Temple's inequality by Wick ordering in three dimensions

(a) A particle in three dimensions has H = −∇² + V with V = 2x⁴ − x²y²/5 + 2x²z² + y⁴/5 − y²z² + 2z⁴ + x² + 4z² (ħ²/2m = 1). E₀ is its lowest energy. Enclose E₀ from the mean and variance of H in a Gaussian.
(b) As in (a), with V = 2x⁴ − x²y²/5 + 2x²z² + y⁴/5 − y²z² + 2z⁴ + 4x² + 4z².

Bounds are rounded outwards (lower ones down, upper ones up), and energy variances are rounded up. Gaps and percentages come from the rounded numbers as printed.

(a) The ground state is unchanged by every reversal of coordinates that keeps V; let E₁ be the next such level. With V₀ = 9x²/4 + y² + 9z²/4,
  V − V₀ = 2(x² − y²/20 + z²/2 − 5/16)² + (39/200)(y² − 30z²/13 − 425/156)² + (6/13)(z² − 1/12)² − 79/48
V₀'s first such excited state is the one that grows as y² times its Gaussian, at 3/2 + 1 + 3/2 + 2 + 2 = 8, so E₁ ≥ 8 − 79/48 > 63/10 = ρ. If E₁ ≥ ρ, then (H − E₀)(H − ρ) ≥ 0, so a state of mean energy η < ρ and variance σ² gives Temple's bounds η − σ²/(ρ − η) ≤ E₀ ≤ η.

If a Gaussian φ² gives x the variance α, the Wick powers :x²: = x² − α, :x³: = x³ − 3αx and :x⁴: = x⁴ − 6αx² + 3α² are orthogonal, with ⟨(:xⁿ:)²⟩ = n!αⁿ. Mixed powers are their products. In them, the constant term of Hφ/φ is η and the rest gives σ².

Take φ = e^(−x² − y²/2 − 3z²/2), with variances (1/4, 1/2, 1/6). Then
  Hφ/φ = 2x⁴ − x²y²/5 + 2x²z² + y⁴/5 − y²z² + 2z⁴ − 3x² − y² − 5z² + 6
    = 2:x⁴: − (1/5):x²y²: + 2:x²z²: + (1/5):y⁴: − :y²z²: + 2:z⁴: + (7/30):x²: − (37/60):y²: − 3:z²: + 55/12
  σ² = 2²(3/32) + (1/5)²(1/16) + 2²(1/144) + (1/5)²(3/2) + (1/36) + 2²(1/54) + (7/30)²(1/8) + (37/60)²(1/2) + 3²(1/18) ≤ 1.27
with 39% of that from :z²:. So η = 55/12 and E₀ ≥ 55/12 − 1.27/(63/10 − 55/12) = 23753/6180 > 3.84.

Take φ = e^(−x² − 3y²/8 − 5z²/4), with variances (1/4, 2/3, 1/5). Then
  Hφ/φ = 2x⁴ − x²y²/5 + 2x²z² + y⁴/5 − y²z² + 2z⁴ − 3x² − 9y²/16 − 9z²/4 + 21/4
    = 2:x⁴: − (1/5):x²y²: + 2:x²z²: + (1/5):y⁴: − :y²z²: + 2:z⁴: + (4/15):x²: − (1/80):y²: − (1/60):z²: + 449/100
  σ² = 2²(3/32) + (1/5)²(1/9) + 2²(1/100) + (1/5)²(128/27) + (16/225) + 2²(24/625) + (4/15)²(1/8) + (1/80)²(8/9) + (1/60)²(2/25) ≤ 0.843
with 44% of that from :x⁴:. So η = 449/100 and E₀ ≥ 449/100 − 0.843/(63/10 − 449/100) = 72839/18100 > 4.02.

So 4.02 ≤ E₀ ≤ 4.49, a gap of 11% of the zero-point energy. Numerically (uncertified) E₀ ≈ 4.438. On the same scale the lower bounds 3.84 and 4.02 miss it by 13% and 9.4%, and the upper bounds 4.59 and 4.49 by 3.4% and 1.2%.

(b) With V₀ = 4x² + y² + 9z²/4,
  V − V₀ = 2(x² − y²/20 + z²/2)² + (39/200)(y² − 30z²/13 − 100/39)² + (6/13)(z² − 29/48)² − 557/384
V₀'s first such excited state is the one that grows as y² times its Gaussian, at 2 + 1 + 3/2 + 2 + 2 = 17/2, so E₁ ≥ 17/2 − 557/384 > 7 = ρ.

Take φ = e^(−3x²/2 − y²/2 − 3z²/2), with variances (1/6, 1/2, 1/6). Then
  Hφ/φ = 2x⁴ − x²y²/5 + 2x²z² + y⁴/5 − y²z² + 2z⁴ − 5x² − y² − 5z² + 7
    = 2:x⁴: − (1/5):x²y²: + 2:x²z²: + (1/5):y⁴: − :y²z²: + 2:z⁴: − (83/30):x²: − (3/5):y²: − (19/6):z²: + 949/180
  σ² = 2²(1/54) + (1/5)²(1/36) + 2²(1/324) + (1/5)²(3/2) + (1/36) + 2²(1/54) + (83/30)²(1/18) + (3/5)²(1/2) + (19/6)²(1/18) ≤ 1.42
with 39% of that from :z²:. So η = 949/180 and E₀ ≥ 949/180 − 1.42/(7 − 949/180) > 4.450.

Take φ = e^(−5x²/4 − 3y²/8 − 5z²/4), with variances (1/5, 2/3, 1/5). Then
  Hφ/φ = 2x⁴ − x²y²/5 + 2x²z² + y⁴/5 − y²z² + 2z⁴ − 9x²/4 − 9y²/16 − 9z²/4 + 23/4
    = 2:x⁴: − (1/5):x²y²: + 2:x²z²: + (1/5):y⁴: − :y²z²: + 2:z⁴: + (5/12):x²: − (1/400):y²: − (7/60):z²: + 617/120
  σ² = 2²(24/625) + (1/5)²(16/225) + 2²(4/625) + (1/5)²(128/27) + (16/225) + 2²(24/625) + (5/12)²(2/25) + (1/400)²(8/9) + (7/60)²(2/25) ≤ 0.612
with 31% of that from :y⁴:. So η = 617/120 and E₀ ≥ 617/120 − 0.612/(7 − 617/120) > 4.812.

So 4.812 ≤ E₀ ≤ 5.142, a gap of 6.5% of the zero-point energy. Numerically (uncertified) E₀ ≈ 5.1005. On the same scale the lower bounds 4.450 and 4.812 miss it by 13% and 5.7%, and the upper bounds 5.273 and 5.142 by 3.4% and 0.81%.